Building Bazley's bound for ¹Σ⁺, ³Σ⁺ and ³Π in BHeH⁶⁺ (line with spacings R and 2R, R = 1 bohr)

Two electrons move in the continuum around fixed nuclei: H, He and B lie on a line in that order, with spacings R and 2R, where R = 1. In atomic units Ĥ = h₁ + h₂ + 1/r₁₂, with h = −∇²/2 − 1/r_H − 2/r_He − 5/r_B. Energies omit the nuclear repulsion, 2/1 + 10/2 + 5/3 ≈ 8.667. The point group is C∞v, of whose rotations about the z axis only multiples of 45° are used to sort the states. In each of the sectors ¹Σ⁺ (totally symmetric), ³Σ⁺ and ³Π (transforming like x), the levels are E₀ ≤ E₁ ≤ …, with each multiplet counted once. Which configurations carry the lower bound on E₀?

Bounds are rounded outwards (lower ones down, upper ones up). Gaps and percentages come from the printed numbers.

The states of h below −2.04 are counted by the eigenvalues above 1 of its Birman–Schwinger kernel. Expanding that in 1518 Sturmians, with a bound on the rest, shows that eigenvalue number 19 is at most 0.953, so there are only 18: 8×σ + 4×π + δ. Gaussian orbitals |i⟩ approximate those, and π + 3×σ more, marked °, allow for correlation. Bounds on their residuals prove h ≥ Σ eᵢ|i⟩⟨i| − 2.04(1 − P), where P projects on all 23. These are the main ones used below, with their radius about the centre of charge, their mean inverse distance from each kind of centre (which shows where they sit) and their e:

orbital | √⟨r²⟩ | ⟨1/r_H⟩ | ⟨1/r_He⟩ | ⟨1/r_B⟩ | e
1σ | 0.937 | 0.33 | 0.50 | 5.00 | −13.836
2σ | 1.22 | 0.84 | 1.83 | 0.66 | −5.583
3σ | 1.25 | 0.70 | 1.07 | 1.09 | −4.523
1π | 1.31 | 0.34 | 0.51 | 1.25 | −4.429
4σ | 1.7 | 0.28 | 0.39 | 1.29 | −4.169
2π | 1.8 | 0.57 | 0.77 | 0.59 | −3.083
5σ | 2.2 | 1.16 | 0.93 | 0.48 | −2.999
6σ | 2.1 | 0.55 | 0.58 | 0.61 | −2.593
3π | 2.6 | 0.28 | 0.36 | 0.60 | −2.308
4π | 2.3 | 0.56 | 0.57 | 0.52 | −2.166
8σ | 3.1 | 0.22 | 0.28 | 0.61 | −2.141
5π° | 1.5 | 0.32 | 0.47 | 2.32 | −0.624
9σ° | 1.5 | 0.64 | 2.27 | 1.75 | −0.600
10σ° | 1.6 | 0.63 | 2.21 | 1.47 | −0.337
11σ° | 1.6 | 0.33 | 0.57 | 4.48 | 0.344

Without repulsion a configuration has its bare energy, the sum of its e. A state with an electron outside P is only known to lie above −13.836 − 2.04 = −15.876, a ceiling on every bound from these orbitals. Bazley's projection restores part of the repulsion: by Cauchy–Schwarz, 1/r₁₂ is at least the operator that is (Q r₁₂ Q)⁻¹ on a set Q of configurations and 0 elsewhere, so that replacement lowers every level. A bound is set either by an eigenvalue of the matrix inside Q or by something left outside. Q starts from the lowest configuration. Each later step adds the lowest one outside if that holds the bound down, and otherwise the one that gains most at that step. The first few give a certificate: with their bare energies D on a diagonal and a rounded matrix M ≥ Q r₁₂ Q, completing squares in D + M⁻¹ − x leaves as many negative ones as there are eigenvalues below x. That is done with the exact M⁻¹ and shown rounded, without terms under 0.0005, and rounding M and x can leave it a little below the table's row for the same configurations. The conclusions use each table's last row, and not these short certificates.

¹Σ⁺ has 11·12/2 (σ⊗σ) + 5·6/2 (π⊗π) + 1·2/2 (δ⊗δ) = 82 configurations. From above, 128 correlated Gaussians give −24.7015, which leaves 2.9705 to recover from bare (1σ)².

added to Q | its bare energy | bound set by | E₀ ≥ | recovered
(1σ)² | −13.836 − 13.836 = −27.672 | Q's matrix | −25.387 | 76.9%
1σ 11σ° | −13.836 + 0.344 = −13.492 | Q's matrix | −25.335 | 78.7%
1σ 4σ | −13.836 − 4.169 = −18.005 | Q's matrix | −25.268 | 80.9%
1σ 8σ | −13.836 − 2.141 = −15.977 | Q's matrix | −25.227 | 82.3%
1σ 3σ | −13.836 − 4.523 = −18.359 | Q's matrix | −25.206 | 83.0%
1σ 6σ | −13.836 − 2.593 = −16.429 | Q's matrix | −25.186 | 83.7%
1σ 9σ° | −13.836 − 0.600 = −14.436 | Q's matrix | −25.152 | 84.8%
all 82 |  | Q's matrix | −24.999 | 90.0%

For the first three, with x = −25.277:

rows of M | rows of M⁻¹, to four decimals | diagonal of D + M⁻¹ − x
0.439  −0.100  −0.099 | 2.4126  0.3194  0.2746 | 0.0176
−0.100  0.935  −0.209 | 0.3194  1.1587  0.2460 | 12.9437
−0.099  −0.209  1.113 | 0.2746  0.2460  0.9691 | 8.2411

The quadratic form is about 12.944(v₂ + 0.025v₁ + 0.019v₃)² + 8.236(v₃ + 0.033v₁)² + 0.0009v₁². Outside Q nothing is below 1σ 2σ at −19.419, so E₀ ≥ −25.277, against the table's −25.268.

³Σ⁺ has 11·10/2 (σ⊗σ) + 5·4/2 (π⊗π) = 65 configurations. From above, 256 correlated Gaussians give −18.8391, which leaves 0.5799 to recover from bare 1σ 2σ.

added to Q | its bare energy | bound set by | E₀ ≥ | recovered
1σ 2σ | −13.836 − 5.583 = −19.419 | Q's matrix | −18.880 | 92.9%
1σ 3σ | −13.836 − 4.523 = −18.359 | Q's matrix | −18.859 | 96.6%
1σ 5σ | −13.836 − 2.999 = −16.835 | Q's matrix | −18.857 | 96.9%
1σ 6σ | −13.836 − 2.593 = −16.429 | Q's matrix | −18.855 | 97.3%
2σ 4σ | −5.583 − 4.169 = −9.752 | Q's matrix | −18.854 | 97.4%
2σ 3σ | −5.583 − 4.523 = −10.106 | Q's matrix | −18.853 | 97.6%
2σ 10σ° | −5.583 − 0.337 = −5.920 | Q's matrix | −18.852 | 97.8%
all 65 |  | Q's matrix | −18.846 | 98.8%

For the first three, with x = −18.858:

rows of M | rows of M⁻¹, to four decimals | diagonal of D + M⁻¹ − x
1.855  −0.492  0.213 | 0.5916  0.1915  −0.0153 | 0.0306
−0.492  1.485  −0.442 | 0.1915  0.7698  0.1107 | 1.2688
0.213  −0.442  2.705 | −0.0153  0.1107  0.3890 | 2.4120

The quadratic form is about 2.412(v₃ − 0.006v₁ + 0.046v₂)² + 1.264(v₂ + 0.152v₁)² + 0.0013v₁². Outside Q nothing is below 1σ 4σ at −18.005, so E₀ ≥ −18.858, against the table's −18.857.

³Π has 11·5 (σ⊗π) + 5·1 (π⊗δ) = 60 configurations. From above, 256 correlated Gaussians give −17.2162, which leaves 1.0488 to recover from bare 1σ 1π.

added to Q | its bare energy | bound set by | E₀ ≥ | recovered
1σ 1π | −13.836 − 4.429 = −18.265 | Q's matrix | −17.337 | 88.5%
1σ 3π | −13.836 − 2.308 = −16.144 | Q's matrix | −17.319 | 90.2%
1σ 5π° | −13.836 − 0.624 = −14.460 | Q's matrix | −17.292 | 92.8%
1σ 2π | −13.836 − 3.083 = −16.919 | Q's matrix | −17.280 | 93.9%
1σ 4π | −13.836 − 2.166 = −16.002 | Q's matrix | −17.273 | 94.6%
1π 4σ | −4.429 − 4.169 = −8.598 | Q's matrix | −17.269 | 95.0%
4σ 5π° | −4.169 − 0.624 = −4.793 | Q's matrix | −17.266 | 95.3%
all 60 |  | Q's matrix | −17.245 | 97.3%

For the first three, with x = −17.293:

rows of M | rows of M⁻¹, to four decimals | diagonal of D + M⁻¹ − x
1.078  −0.253  −0.160 | 0.9979  0.1581  0.2234 | 0.0259
−0.253  2.200  −0.427 | 0.1581  0.5199  0.2432 | 1.6689
−0.160  −0.427  1.017 | 0.2234  0.2432  1.1205 | 3.9535

The quadratic form is about 3.954(v₃ + 0.057v₁ + 0.062v₂)² + 1.654(v₂ + 0.087v₁)² + 0.0007v₁². Outside Q nothing is below 1σ 2π at −16.919, so E₀ ≥ −17.293, against the table's −17.292.

Taking out of the full Q every configuration with an orbital of one symmetry lowers the bounds by:

orbitals | ¹Σ⁺ | ³Σ⁺ | ³Π
σ | 2.673 (to bare (1σ)²) | 0.573 (to bare 1σ 2σ) | 1.020 (to bare 1σ 1π)
π | 0.056 | 0.001 | 1.020 (to bare 1σ 1π)
δ | under 0.001 | unused | 0.002

The full bounds took 25 s. In the vector that attains each (uncertified), the slack comes from the projected repulsion and from replacing h by e. Those two parts reach from the unrounded bound up to that vector's own true energy, and so need not add up to the gap to the Gaussians' upper bound. That gap is also given relative to the ionization energy (the ion's ground energy, from a separate trial function, less this level's upper bound: −13.835 + 24.701 = 10.866 for ¹Σ⁺, −13.835 + 18.839 = 5.004 for ³Σ⁺, −13.835 + 17.216 = 3.381 for ³Π).

sector | leading weights | true − projected repulsion | ⟨h₁ + h₂⟩ − bare | gap
¹Σ⁺ | (1σ)² 0.993, 1σ 4σ 0.0019, 1σ 11σ° 0.0016 | 2.8959 − 2.5946 = 0.3013 | 0.0195 | 0.2975 (2.7%)
³Σ⁺ | 1σ 2σ 0.971, 1σ 3σ 0.028, 1σ 6σ 0.00020 | 0.5465 − 0.5420 = 0.0045 | 0.0023 | 0.0069 (0.14%)
³Π | 1σ 1π 0.958, 1σ 2π 0.027, 1σ 3π 0.0085 | 0.9720 − 0.9455 = 0.0265 | 0.0176 | 0.0288 (0.85%)